Thermal correlation of the spin-½ compass–Heisenberg model on the square lattice with two types of bond at T = 30

The infinite square lattice has a site at each integer (x,y). Sites that differ by (1,0) share a bond of type 1, and those that differ by (0,1) share a bond of type 2. Each site has Pauli matrices X, Y, Z, and H is the sum of 5 XᵢXⱼ + YᵢYⱼ + ZᵢZⱼ over bonds of type 1 and XᵢXⱼ + 5 YᵢYⱼ + ZᵢZⱼ over bonds of type 2. Bound ⟨X₁X₂⟩, where spin 1 is on the site at (0,0) and spin 2 is on the site at (1,0), in any equilibrium state at temperature T = 30 that has all of H's symmetries.

Bounds are rounded outwards (lower ones down, upper ones up), unless marked "about". Gaps come from the printed numbers.

In equilibrium no local operator a can lower the free energy, which gives the energy–entropy balance ⟨a†[H,a]⟩/T ≥ ⟨a†a⟩ ln(⟨a†a⟩/⟨aa†⟩). The right side is convex, and so at least its tangent (1 + t)⟨a†a⟩ − c⟨aa†⟩ whenever c ≥ eᵗ.

Number the nearby sites 3 = (−1,0), 4 = (0,1), 5 = (0,−1), 6 = (2,0), 7 = (1,1), 8 = (1,−1). Then [H, X₁] = −2iZ₁Y₂ − 2iZ₁Y₃ + 2iY₁Z₂ + 2iY₁Z₃ − 10iZ₁Y₄ − 10iZ₁Y₅ + 2iY₁Z₄ + 2iY₁Z₅ and [H, Z₁] = −10iY₁X₂ − 10iY₁X₃ + 2iX₁Y₂ + 2iX₁Y₃ − 2iY₁X₄ − 2iY₁X₅ + 10iX₁Y₄ + 10iX₁Y₅, and so on. Symmetry, with complex conjugation, reduces the averages needed below to m₁ = ⟨X₁X₂⟩, m₂ = ⟨Y₁Y₂⟩, m₃ = ⟨Z₁Z₂⟩, m₄ = ⟨X₂X₄⟩, m₅ = ⟨X₂X₃⟩, m₆ = ⟨Y₂Y₃⟩, m₇ = ⟨Z₂Z₃⟩ and m₈ = ⟨Z₂Z₄⟩. Each inequality is scaled to whole numbers.

For a lower bound:
a = −Y₁Y₂ + Z₁Z₂ has ⟨a†a⟩ = 2 + 2m₁, ⟨aa†⟩ = 2 + 2m₁ and ⟨a†[H,a]⟩ = −80m₁ − 20m₂ − 12m₃ − 16m₄ − 40m₅, and with t = 0, c = 1 gives −20m₁ − 5m₂ − 3m₃ − 4m₄ − 10m₅ ≥ 0.
a = −iY₂ + X₁Z₂ − iY₁ + Z₁X₂ has ⟨a†a⟩ = 4 − 4m₁ + 4m₂ + 4m₃, ⟨aa†⟩ = 4 + 4m₁ + 4m₂ − 4m₃ and ⟨a†[H,a]⟩ = 32 − 152m₁ + 8m₂ + 8m₃ − 64m₄ + 40m₅ − 8m₆ − 8m₇ − 16m₈, and with t = 1/2, c = 5/3 gives 13 + 57m₁ + 7m₂ − 93m₃ − 16m₄ + 10m₅ − 2m₆ − 2m₇ − 4m₈ ≥ 0.
a = −iY₂ + X₁Z₂ + iY₁ − Z₁X₂ has ⟨a†a⟩ = 4 − 4m₁ − 4m₂ − 4m₃, ⟨aa†⟩ = 4 + 4m₁ − 4m₂ + 4m₃ and ⟨a†[H,a]⟩ = 48 − 168m₁ − 72m₂ − 72m₃ + 96m₄ + 40m₅ + 8m₆ + 8m₇ + 16m₈, and with t = 1, c = 11/4 gives 69 + 201m₁ − 81m₂ + 249m₃ + 48m₄ + 20m₅ + 4m₆ + 4m₇ + 8m₈ ≥ 0.
a = Z₂ − iX₁Y₂ + iY₁X₂ − Z₁ has ⟨a†a⟩ = 4 − 4m₁ − 4m₂ − 4m₃, ⟨aa†⟩ = 4 + 4m₁ + 4m₂ − 4m₃ and ⟨a†[H,a]⟩ = 48 − 168m₁ − 72m₂ − 72m₃ + 96m₄ + 40m₅ + 8m₆ + 8m₇ + 16m₈, and with t = 1, c = 11/4 gives 69 + 201m₁ + 249m₂ − 81m₃ + 48m₄ + 20m₅ + 4m₆ + 4m₇ + 8m₈ ≥ 0.
Added with weights 54, 24, 11, 4, these make 1347 + 3303m₁ + 3m₂ + 21m₃ + 120m₄ + 12m₆ + 12m₇ + 24m₈ ≥ 0. As no m exceeds 1 in size, m₁ ≥ −171/367, about −0.466.

For an upper bound:
a = −Y₁Y₂ − Z₁Z₂ has ⟨a†a⟩ = 2 − 2m₁, ⟨aa†⟩ = 2 − 2m₁ and ⟨a†[H,a]⟩ = −80m₁ − 20m₂ − 12m₃ + 16m₄ + 40m₅, and with t = 0, c = 1 gives −20m₁ − 5m₂ − 3m₃ + 4m₄ + 10m₅ ≥ 0.
a = −iY₂ − X₁Z₂ has ⟨a†a⟩ = 2 + 2m₁, ⟨aa†⟩ = 2 − 2m₁ and ⟨a†[H,a]⟩ = −20 − 80m₁ − 8m₂ − 16m₃ − 8m₄ − 20m₅, and with t = −1/8, c = 23/26 gives −505 − 4825m₁ − 208m₂ − 416m₃ − 208m₄ − 520m₅ ≥ 0.
a = −iY₂ − X₁Z₂ − iY₁ − Z₁X₂ has ⟨a†a⟩ = 4 + 4m₁ + 4m₂ − 4m₃, ⟨aa†⟩ = 4 − 4m₁ + 4m₂ + 4m₃ and ⟨a†[H,a]⟩ = −32 − 152m₁ − 56m₂ + 8m₃ − 96m₄ − 40m₅ − 8m₆ + 8m₇ + 16m₈, and with t = −1/8, c = 23/26 gives −401 − 4721m₁ − 713m₂ + 2849m₃ − 1248m₄ − 520m₅ − 104m₆ + 104m₇ + 208m₈ ≥ 0.
a = Z₂ + iX₁Y₂ + iY₁X₂ + Z₁ has ⟨a†a⟩ = 4 + 4m₁ − 4m₂ + 4m₃, ⟨aa†⟩ = 4 − 4m₁ + 4m₂ + 4m₃ and ⟨a†[H,a]⟩ = −32 − 152m₁ + 8m₂ − 56m₃ + 64m₄ − 40m₅ + 8m₆ − 8m₇ − 16m₈, and with t = −1/8, c = 23/26 gives −401 − 4721m₁ + 2849m₂ − 713m₃ + 832m₄ − 520m₅ + 104m₆ − 104m₇ − 208m₈ ≥ 0.
Added with weights 257, 3, 1, 1, these make −2317 − 29057m₁ + 227m₂ + 117m₃ − 12m₄ − 30m₅ ≥ 0. As no m exceeds 1 in size, m₁ ≤ −1931/29057, about −0.066.

Imposing this for every a on k connected sites, at 12 equally spaced t up to ±0.6875, with stationarity and positive density matrices on k + 1 sites, is a semidefinite program. Gaps are relative to the size of a 14-site cluster's uncertified −0.16.
k | shapes of k sites | unknown averages | m₁ ≥ | m₁ ≤ | gap | time
1 | 1 | 3 | −1.000 | 0.169 | 731% | 0.09 s
2 | 1 | 8 | −0.397 | −0.084 | 196% | 0.1 s
3 | 2 | 87 | −0.273 | −0.110 | 102% | 2 s

At k = 3, the range is [−0.667, 0.667] without the balance inequalities, [−0.666, −0.110] with only the negative t, [−0.273, −0.098] with only the positive t, and [−0.281, −0.109] with four t up to ±0.5625. Leaving out stationarity changes neither end by as much as 0.001. At other temperatures, with the t spaced to suit, it is [−0.047, −0.037] at T = 120, [−0.107, −0.067] at T = 60, [−0.591, −0.149] at T = 15 and [−0.667, −0.158] at T = 15/2.